How much do the electrons of Fm⁸⁹⁺ repel?

Fm⁸⁹⁺ (sodium-like fermium) has 11 electrons and a fixed nucleus, with H = Σᵢ(−½∇ᵢ² − 100/rᵢ) + W (continuum, nonrelativistic, atomic units), where W sums 1/rᵢⱼ over 55 pairs. Bound ⟨W⟩ and ⟨Σ1/rᵢ⟩ in an exact ground state, of energy E.

Bounds are rounded outwards (lower ones down, upper ones up). The gap and percentages come from the printed numbers.

The Hartree–Fock determinant [Ne] 3s ²S gives E ≤ −19610. So for any number t, a lower bound L on H + tW gives, in the ground state, t⟨W⟩ ≥ L − E ≥ L + 19610. Smearing the 11 electrons to Gaussians of width s lowers their repulsion, and their difference from a screening charge (charges q shaped like exp(−r²/a²)) has a positive Coulomb energy. Dropping that square gives Onsager's inequality W ≥ Σᵢu(rᵢ) − D, with u(r) = maxₛ[Σq erf(r/√(a² + s²))/r − 1/(√(2π)s)] and D = ΣΣqq′/√(π(a² + a′²)). That leaves independent electrons, whose lowest levels we add up. At t = 0, (q, a) = (1.8, 0.015), (6.2, 0.044), (2.9, 0.097) gives D ≤ 990.67 (the unrounded sum of self-energies near 86.2, 349, 34.6 and cross terms near 271, 60.0, 190). At a few radii, with one term for each Gaussian and the smeared electron's self-energy last, adding the terms as rounded:

r | best s | u(r) | screened charge 100 − ru
0.01 | 0.011 | 100 + 152 + 33 − 36 = 249 | 97.5
0.02 | 0.014 | 75 + 143 + 33 − 28 = 223 | 95.5
0.05 | 0.025 | 35.4 + 103.9 + 30.1 − 16.0 = 153.4 | 92.3
0.1 | 0.047 | 17.9 + 60.3 + 23.5 − 8.5 = 93.2 | 90.7
0.2 | 0.10 | 9.0 + 30.7 + 13.9 − 4.0 = 49.6 | 90.1

Lower bounds on the filled levels of −½∇² − 100/r + u are 1s² −4765.44, 2s² −1107.11, 2p⁶ −1091.25, 3s −475.43, so E ≥ −18768.03 − 990.67 ≥ −19759. That gap, 149 or 0.76% of the upper bound's size, gets divided by t, so t can't be small, while a large t distorts the atom.

The ground state's kinetic energy is |E| (virial theorem), so rescaling it gives the sharper 2|E| − t⟨W⟩ ≤ 2√(|E||L|). As |E| − √(|E||L|) grows with |E| here, 19610 may stand for |E|. The table shows both versions.

t | L | ⟨W⟩, plain | ⟨W⟩, rescaled
−1 | −20556 | ≤ 946 | ≤ 935
−0.95 | −20516 | ≤ 954 | ≤ 943
−0.7 | −20314 | ≤ 1006 | ≤ 997
−0.5 | −20154 | ≤ 1088 | ≤ 1081
−0.2 | −19916 | ≤ 1530 | ≤ 1525
0.7 | −19217 | ≥ 561 | ≥ 564
1.5 | −18615 | ≥ 663 | ≥ 671
2 | −18247 | ≥ 681 | ≥ 693
3 | −17533 | ≥ 692 | ≥ 711
5 | −16190 | ≥ 684 | ≥ 716
7 | −14969 | ≥ 663 | ≥ 707

At t = −1, the repulsion is gone, and L = −100²(2/2 + 8/8 + 1/18). Hence ⟨W⟩ ≤ 2(19610 − √(19610 × 20556))/(−1) ≤ 935.

At t = 5, with u and D multiplied by 6, (q, a) = (1.8, 0.016), (6, 0.053), (3, 0.12) gives 6D ≤ 4841.81 (the unrounded sum of self-energies near 485, 1626, 180 and cross terms near 1321, 302, 929) and, per electron, the lower bounds 1s² −3796.15, 2s² −502.29, 2p⁶ −433.32, 3s −151.32, so H + tW ≥ −11348.12 − 4841.81 ≥ −16190. Hence ⟨W⟩ ≥ 2(19610 − √(19610 × 16190))/5 ≥ 716.

So 716 ≤ ⟨W⟩ ≤ 935, around the determinant's 927. The width is 24% of that value and 1.5 times the energy gap, and rescaling removed 14% of the plain interval. The virial theorem also gives 100⟨Σ1/rᵢ⟩ = ⟨W⟩ + 2|E|, so ⟨Σ1/rᵢ⟩ is between (716 + 39220)/100 ≥ 399.3 and (935 + 39518)/100 ≤ 404.6. The determinant has 2 × 99.49 + 2 × 24.06 + 6 × 24.00 + 1 × 10.35 ≈ 401.5, subshell by subshell. The ratio of repulsion to nuclear attraction, ⟨W⟩/(⟨W⟩ + 2|E|), lies between 0.017 and 0.024.